Three Coulomb attractions of strengths 1, 6 and 6 between masses 1, 3 and 6

In the 3D continuum (ħ = 1), three particles with masses 1, 3 and 6 have
H = p₁²/2 + p₂²/6 + p₃²/12 − 1/r₁₂ − 6/r₁₃ − 6/r₂₃.
E is the bottom of the spectrum at zero total momentum.

Final and intermediate bounds are rounded outwards (lower ones down, upper ones up), with their coefficients rounded in the safe direction and the minima after the result to the nearest. Gaps come from the printed bounds.

1. Pairs. If the momentum k is conjugate to a separation r, then ak² − g/r is a hydrogen atom, so at least −g²/(4a). A sum of such terms is at least the sum of their minima. If each particle splits its kinetic energy equally among its pairs, they get a = 1/3, 7/24, 1/8, and E ≥ −(1/(1/3) + 36/(7/24) + 36/(1/8))/4 = −2901/28 ≥ −103.61.

2. Pairs at zero total momentum. Each of these momenta is conjugate to its pair's separation, and is squared using p₁ + p₂ + p₃ = 0:
k₁₂ = 0.8p₁ − p₂/5, k₁₂² = 0.8p₁² + p₂²/5 − 0.16p₃²
k₁₃ = 0.94p₁ − 0.06p₃, k₁₃² = 0.94p₁² − 0.0564p₂² + 0.06p₃²
k₂₃ = 0.73p₂ − 0.27p₃, k₂₃² = −0.1971p₁² + 0.73p₂² + 0.27p₃²
The kinetic energy is at least 0.0843k₁₂² + 0.511k₁₃² + 0.244k₂₃², term by term:
p₁²: 0.8·0.0843 + 0.94·0.511 − 0.1971·0.244 ≤ 1/2
p₂²: 0.2·0.0843 − 0.0564·0.511 + 0.73·0.244 ≤ 1/6
p₃²: −0.16·0.0843 + 0.06·0.511 + 0.27·0.244 ≤ 1/12
So E ≥ −(1/0.0843 + 36/0.511 + 36/0.244)/4 ≥ −57.47.

3. Local energy. The positive ψ = exp(−3r₁₂/4 − 36r₁₃/7 − 12r₂₃) cancels every 1/r, and by Barta's inequality E is at least the least value of
Hψ/ψ = −3/8 − 108/7 − 36 − (27/7)·cos θ₁ − 3·cos θ₂ − (72/7)·cos θ₃,
where θᵢ is the triangle's angle at i. With unit vectors eᵢ along the opposite sides, taken round the triangle, Σ wᵢ cos θᵢ = w₁w₂w₃(Σ 1/wᵢ² − |Σ eᵢ/wᵢ|²)/2. Dropping the square leaves ((72/7)·(27/7)/3 + (72/7)·3/(27/7) + (27/7)·3/(72/7))/2 = 8761/784. So E ≥ −62.98.

4. A trial state. Any state's mean energy bounds E from above. Put r₁₂ = x + y, r₁₃ = x + z, r₂₃ = y + z, with volume r₁₂r₁₃r₂₃ dx dy dz. For the weight exp(−αx − βy − γz), let Π = αβγ. In units of 1/Π³, the overlap (the integral of 1) is 2(α + β + γ)(αβ + αγ + βγ) − 4Π, and the integral of 1/r₁₂ is 2α²β² + (α + β + γ)Π. By parts, ψ = e^(−F) has ⟨p²⟩ = ⟨∇²F⟩/2. Take ψ = exp(−r₁₂/2 − 3r₁₃/2 − 4r₂₃).
ψ² has (α, β, γ) = (4, 9, 11), Π = 396 and overlap 2·24·179 − 4·396 = 7008. 1/r₁₂ gives 2·36² + 9504 = 12096, 1/r₁₃ gives 2·44² + 9504 = 13376 and 1/r₂₃ gives 2·99² + 9504 = 29106.
Then p₁² gives (1/2)·12096 + (3/2)·13376 = 26112, p₂² gives (1/2)·12096 + 4·29106 = 122472 and p₃² gives (3/2)·13376 + 4·29106 = 136488. The kinetic energy is (1/2)·26112 + (1/6)·122472 + (1/12)·136488 = 44842 and the net attraction is 12096 + 6·13376 + 6·29106 = 266988.
Multiplying the exponents by λ gives ⟨H⟩ ≤ 6.3987λ² − 38.097λ. At λ ≈ 2.977, E ≤ −38.097²/(4·6.3987) ≤ −56.70.

Result: −57.47 ≤ E ≤ −56.70. Relative to the trial state's total binding, 56.70, the gaps are 82.7% (equal shares), 1.4% (tuned shares) and 11.1% (local energy). A large basis gives −56.76 (uncertified), 0.71 above the lower bound and 0.06 below the upper.

In the trial state at λ = 2.977, ⟨p₁²⟩ ≈ 33.022, ⟨p₂²⟩ ≈ 154.88 and ⟨p₃²⟩ ≈ 172.61. The pair terms of step 2 then average:
12: 0.0843·29.776 − 5.1384 ≈ −2.63, against the minimum −2.97
13: 0.511·32.662 − 6·5.6821 ≈ −17.40, against the minimum −17.61
23: 0.244·153.16 − 6·12.364 ≈ −36.81, against the minimum −36.89

Second case. Three particles with masses 1, 3 and 6 have
H = p₁²/2 + p₂²/6 + p₃²/12 − 2/r₁₂ − 1/r₁₃ − 4/r₂₃.

1. Pairs. If each particle splits its kinetic energy equally among its pairs, they get a = 1/3, 7/24, 1/8, and E ≥ −(4/(1/3) + 1/(7/24) + 16/(1/8))/4 = −251/7 ≥ −35.86.

2. Pairs at zero total momentum.
k₁₂ = 0.94p₁ − 0.06p₂, k₁₂² = 0.94p₁² + 0.06p₂² − 0.0564p₃²
k₁₃ = p₁, k₁₃² = p₁²
k₂₃ = 0.58p₂ − 0.42p₃, k₂₃² = −0.2436p₁² + 0.58p₂² + 0.42p₃²
The kinetic energy is at least 0.376k₁₂² + 0.206k₁₃² + 0.248k₂₃², term by term:
p₁²: 0.94·0.376 + 0.206 − 0.2436·0.248 ≤ 1/2
p₂²: 0.06·0.376 + 0.58·0.248 ≤ 1/6
p₃²: −0.0564·0.376 + 0.42·0.248 ≤ 1/12
So E ≥ −(4/0.376 + 1/0.206 + 16/0.248)/4 ≥ −20.01.

3. Local energy. The positive ψ = exp(−3r₁₂/2 − 6r₁₃/7 − 8r₂₃) cancels every 1/r, and by Barta's inequality E is at least the least value of
Hψ/ψ = −3/2 − 3/7 − 16 − (9/7)·cos θ₁ − 4·cos θ₂ − (8/7)·cos θ₃,
where θᵢ is the triangle's angle at i. Dropping the square leaves (4·(9/7)/(8/7) + 4·(8/7)/(9/7) + (9/7)·(8/7)/4)/2 = 7429/1764. So E ≥ −22.15.

4. A trial state. Take ψ = exp(−r₁₂/2 − r₁₃/2 − 3r₂₃).
ψ² has (α, β, γ) = (2, 7, 7), Π = 98 and overlap 2·16·77 − 4·98 = 2072. 1/r₁₂ gives 2·14² + 1568 = 1960, 1/r₁₃ gives 2·14² + 1568 = 1960 and 1/r₂₃ gives 2·49² + 1568 = 6370.
Then p₁² gives (1/2)·1960 + (1/2)·1960 = 1960, p₂² gives (1/2)·1960 + 3·6370 = 20090 and p₃² gives (1/2)·1960 + 3·6370 = 20090. The kinetic energy is (1/2)·1960 + (1/6)·20090 + (1/12)·20090 = 12005/2 and the net attraction is 2·1960 + 1960 + 4·6370 = 31360.
Multiplying the exponents by λ gives ⟨H⟩ ≤ 2.8970λ² − 15.135λ. At λ ≈ 2.612, E ≤ −15.135²/(4·2.8970) ≤ −19.76.

Result: −20.01 ≤ E ≤ −19.76. Relative to the trial state's total binding, 19.76, the gaps are 81.5% (equal shares), 1.3% (tuned shares) and 12.1% (local energy). A large basis gives −19.79 (uncertified).

In the trial state at λ = 2.612, ⟨p₁²⟩ ≈ 6.4538, ⟨p₂²⟩ ≈ 66.151 and ⟨p₃²⟩ ≈ 66.151. The pair terms of step 2 then average:
12: 0.376·6.3047 − 2·2.4708 ≈ −2.57, against the minimum −2.66
13: 0.206·6.4538 − 2.4708 ≈ −1.14, against the minimum −1.21
23: 0.248·64.579 − 4·8.0301 ≈ −16.10, against the minimum −16.13

Third case. Three particles with masses 1, 3 and 6 have
H = p₁²/2 + p₂²/6 + p₃²/12 − 2/r₁₂ − 3/r₁₃ − 4/r₂₃.

1. Pairs. If each particle splits its kinetic energy equally among its pairs, they get a = 1/3, 7/24, 1/8, and E ≥ −(4/(1/3) + 9/(7/24) + 16/(1/8))/4 = −299/7 ≥ −42.72.

2. Pairs at zero total momentum.
k₁₂ = 5p₁/6 − p₂/6, k₁₂² = 5p₁²/6 + p₂²/6 − 5p₃²/36
k₁₃ = 0.9p₁ − p₃/10, k₁₃² = 0.9p₁² − 0.09p₂² + p₃²/10
k₂₃ = 2p₂/3 − p₃/3, k₂₃² = −2p₁²/9 + 2p₂²/3 + p₃²/3
The kinetic energy is at least 0.25k₁₂² + 0.383k₁₃² + 0.239k₂₃², term by term:
p₁²: (5/6)·0.25 + 0.9·0.383 − (2/9)·0.239 ≤ 1/2
p₂²: (1/6)·0.25 − 0.09·0.383 + (2/3)·0.239 ≤ 1/6
p₃²: −(5/36)·0.25 + 0.1·0.383 + (1/3)·0.239 ≤ 1/12
So E ≥ −(4/0.25 + 9/0.383 + 16/0.239)/4 ≥ −26.62.

3. Local energy. The positive ψ = exp(−3r₁₂/2 − 18r₁₃/7 − 8r₂₃) cancels every 1/r, and by Barta's inequality E is at least the least value of
Hψ/ψ = −3/2 − 27/7 − 16 − (27/7)·cos θ₁ − 4·cos θ₂ − (24/7)·cos θ₃,
where θᵢ is the triangle's angle at i. Dropping the square leaves (4·(27/7)/(24/7) + 4·(24/7)/(27/7) + (27/7)·(24/7)/4)/2 = 10021/1764. So E ≥ −27.04.

4. A trial state. Take ψ = exp(−r₁₂/2 − r₁₃ − 3r₂₃).
ψ² has (α, β, γ) = (3, 7, 8), Π = 168 and overlap 2·18·101 − 4·168 = 2964. 1/r₁₂ gives 2·21² + 3024 = 3906, 1/r₁₃ gives 2·24² + 3024 = 4176 and 1/r₂₃ gives 2·56² + 3024 = 9296.
Then p₁² gives (1/2)·3906 + 4176 = 6129, p₂² gives (1/2)·3906 + 3·9296 = 29841 and p₃² gives 4176 + 3·9296 = 32064. The kinetic energy is (1/2)·6129 + (1/6)·29841 + (1/12)·32064 = 10710 and the net attraction is 2·3906 + 3·4176 + 4·9296 = 57524.
Multiplying the exponents by λ gives ⟨H⟩ ≤ 3.6134λ² − 19.407λ. At λ ≈ 2.685, E ≤ −19.407²/(4·3.6134) ≤ −26.05.

Result: −26.62 ≤ E ≤ −26.05. Relative to the trial state's total binding, 26.05, the gaps are 64.0% (equal shares), 2.2% (tuned shares) and 3.8% (local energy). A large basis gives −26.08 (uncertified).

In the trial state at λ = 2.685, ⟨p₁²⟩ ≈ 14.907, ⟨p₂²⟩ ≈ 72.581 and ⟨p₃²⟩ ≈ 77.988. The pair terms of step 2 then average:
12: 0.25·13.688 − 2·3.5383 ≈ −3.65, against the minimum −4.00
13: 0.383·14.683 − 3·3.7829 ≈ −5.73, against the minimum −5.87
23: 0.239·71.071 − 4·8.4210 ≈ −16.70, against the minimum −16.74